Hydrogen in a spherical cavity with a harmonic potential: Temple and Lehmann bounds

In atomic units, H = −½∇² − 1/r + 0.03125r² acts in the 3D continuum region r < 4, with ψ = 0 at r = 4. Enclose E, the lowest level with ℓ = 0. Levels are counted within that sector.

Bounds, including intermediate ones, are rounded outwards (lower ones down, upper ones up). Gaps and percentages come from the printed numbers.

If E < ρ ≤ E₂, the second level, then (H − E)(H − ρ) ≥ 0. That gives Temple's E ≥ ⟨H⟩ − variance/(ρ − ⟨H⟩) whenever ⟨H⟩ < ρ. The term 0.03125r² is at least 0. Removing the wall at r = 4 lowers every level, to the Coulomb level n = 2, so E₂ ≥ −1²/(2·2²) = −0.1250. A share 0.64 of the kinetic energy holds −1/r above its level n = 1, −0.5/0.64. The other 0.36 sees the empty cavity, whose second level exceeds 1.233, so E₂ ≥ 0.36·1.233 − 0.5/0.64 ≥ −0.3374. The tangent 1/r ≤ (1/8)/r² + 2 turns the empty cavity's Bessel order 1/2 into 0. That function's second positive zero exceeds 5.52, so E₂ ≥ 5.52²/32 − 2 ≥ −1.048. For a higher floor, a polynomial with one node whose local energy Hψ/ψ is proved to exceed 0.59 shows that E₂ does too. Rounding down, take ρ = 0.5.

Put r = 4x and write the radial function as f(x). On 0 < x < 1,
  Hf = [−x f″ − 2f′ − (8 − 16x³)f]/(32x).
The measure is x² dx, and f needs f(1) = 0. The first four basis functions are
  f₁ = 1 − x,  Hf₁ = −(3/16)/x + 1/4 + ½x² − ½x³
  f₂ = x − x²,  Hf₂ = −(1/16)/x − 1/16 + (1/4)x + ½x³ − ½x⁴
  f₃ = x² − x³,  Hf₃ = −3/16 + (1/8)x + (1/4)x² + ½x⁴ − ½x⁵
  f₄ = x³ − x⁴,  Hf₄ = −(3/8)x + (3/8)x² + (1/4)x³ + ½x⁵ − ½x⁶
i, j | ⟨fᵢ, fⱼ⟩ | ⟨fᵢ, Hfⱼ⟩ | ⟨Hfᵢ, Hfⱼ⟩
1, 1 | 1/30 | −19/3360 | 731/80640
1, 2 | 1/60 | −1/6720 | 883/161280
2, 2 | 1/105 | 1/504 | 4243/887040
1, 3 | 1/105 | 19/20160 | 6803/1774080
2, 3 | 1/168 | 43/20160 | 4043/887040
3, 3 | 1/252 | 61/27720 | 29851/5765760
1, 4 | 1/168 | 11/10080 | 5809/1774080
2, 4 | 1/252 | 211/110880 | 8711/1921920
3, 4 | 1/360 | 443/221760 | 25639/4612608
4, 4 | 1/495 | 2699/1441440 | 7213/1153152

Alone, f₁ has ⟨H⟩ = −19/112 ≈ −0.170 and variance 0.2432. Subtracting 0.2432/0.67 ≈ 0.363 gives E ≥ −0.533.
The 2×2 secular equation 5376ε² − 2336ε − 1523 = 0 has roots −0.35762 and 0.79216 (rounded up), so E ≤ −0.35762. Lehmann's vector, which maximizes the Temple bound, is near
  f = 2f₁ − f₂ = 2 − 3x + x²,
  Hf = −(5/16)/x + 9/16 − (1/4)x + x² − (3/2)x³ + ½x⁴,
with ⟨H⟩ = −101/384 ≈ −0.263 and variance 0.1821. Subtracting 0.1821/0.763 ≈ 0.239 gives E ≥ −0.502.
The 3×3 secular equation 50688ε³ − 135456ε² + 10968ε + 30947 = 0 has roots −0.41126, 0.59703 and 2.4866 (rounded up), so E ≤ −0.41126. Lehmann's vector is near
  f = 5f₁ − 11f₂ + 6f₃ = 5 − 16x + 17x² − 6x³,
  Hf = −(1/4)/x + 13/16 − 2x + 4x² − 8x³ + (17/2)x⁴ − 3x⁵,
with ⟨H⟩ = −851/2244 ≈ −0.37923 and variance 0.07838. Subtracting 0.07838/0.8792 ≈ 0.08915 gives E ≥ −0.4684.
The 4×4 secular equation ε⁴ − 7.664336ε³ + 12.61444ε² − 0.2128795ε − 2.864067 ≈ 0 has roots −0.41671, 0.59687, 2.1647 and 5.3196 (rounded up), so E ≤ −0.41671. Lehmann's vector is near
  f = 16f₁ − 45f₂ + 47f₃ − 17f₄ = 16 − 61x + 92x² − 64x³ + 17x⁴,
  Hf = −(3/16)/x − 2 + x + (107/8)x² − (139/4)x³ + 46x⁴ − 32x⁵ + (17/2)x⁶,
with ⟨H⟩ ≈ −0.41289 and variance 0.007155. Subtracting 0.007155/0.9129 ≈ 0.00784 gives E ≥ −0.42073.

More polynomials close the gap, which is given relative to Δ = E₂ − E ≈ 1.01:
functions | Ritz upper | Temple with Ritz's vector | Lehmann lower | gap/Δ | seconds
1 | −0.16 | −0.54 | −0.54 | 0.38 | 0.001
2 | −0.35 | −0.60 | −0.51 | 0.16 | 0.002
3 | −0.411 | −0.470 | −0.465 | 0.053 | 0.003
4 | −0.4167 | −0.4232 | −0.4204 | 0.0037 | 0.005
6 | −0.417027 | −0.417056 | −0.417041 | 1.4e-5 | 0.007
8 | −0.417028216 | −0.417028277 | −0.417028240 | 2.4e-8 | 0.01

The lower bound that each floor gives, with four functions:
floor | ρ | Lehmann
free atom | −0.125 | −0.43159
shared kinetic energy | −0.3374 | −0.47311
inverse-square tangent | −1.048 | no bound
local energy | 0.59 | −0.41762
At ρ = 0.5, raising the lower bound from −0.4204 to −0.417028240 closes 91% of the 4-function gap.

The sector's lowest level of H + gr² is concave in g, with slope ⟨r²⟩. Local-energy bounds put it above −0.4150467 at g = 0.001, above −0.4190174 at g = −0.001 and below −0.4170282 at g = 0. The two chords give 1.9815 ≤ ⟨r²⟩ ≤ 1.9892.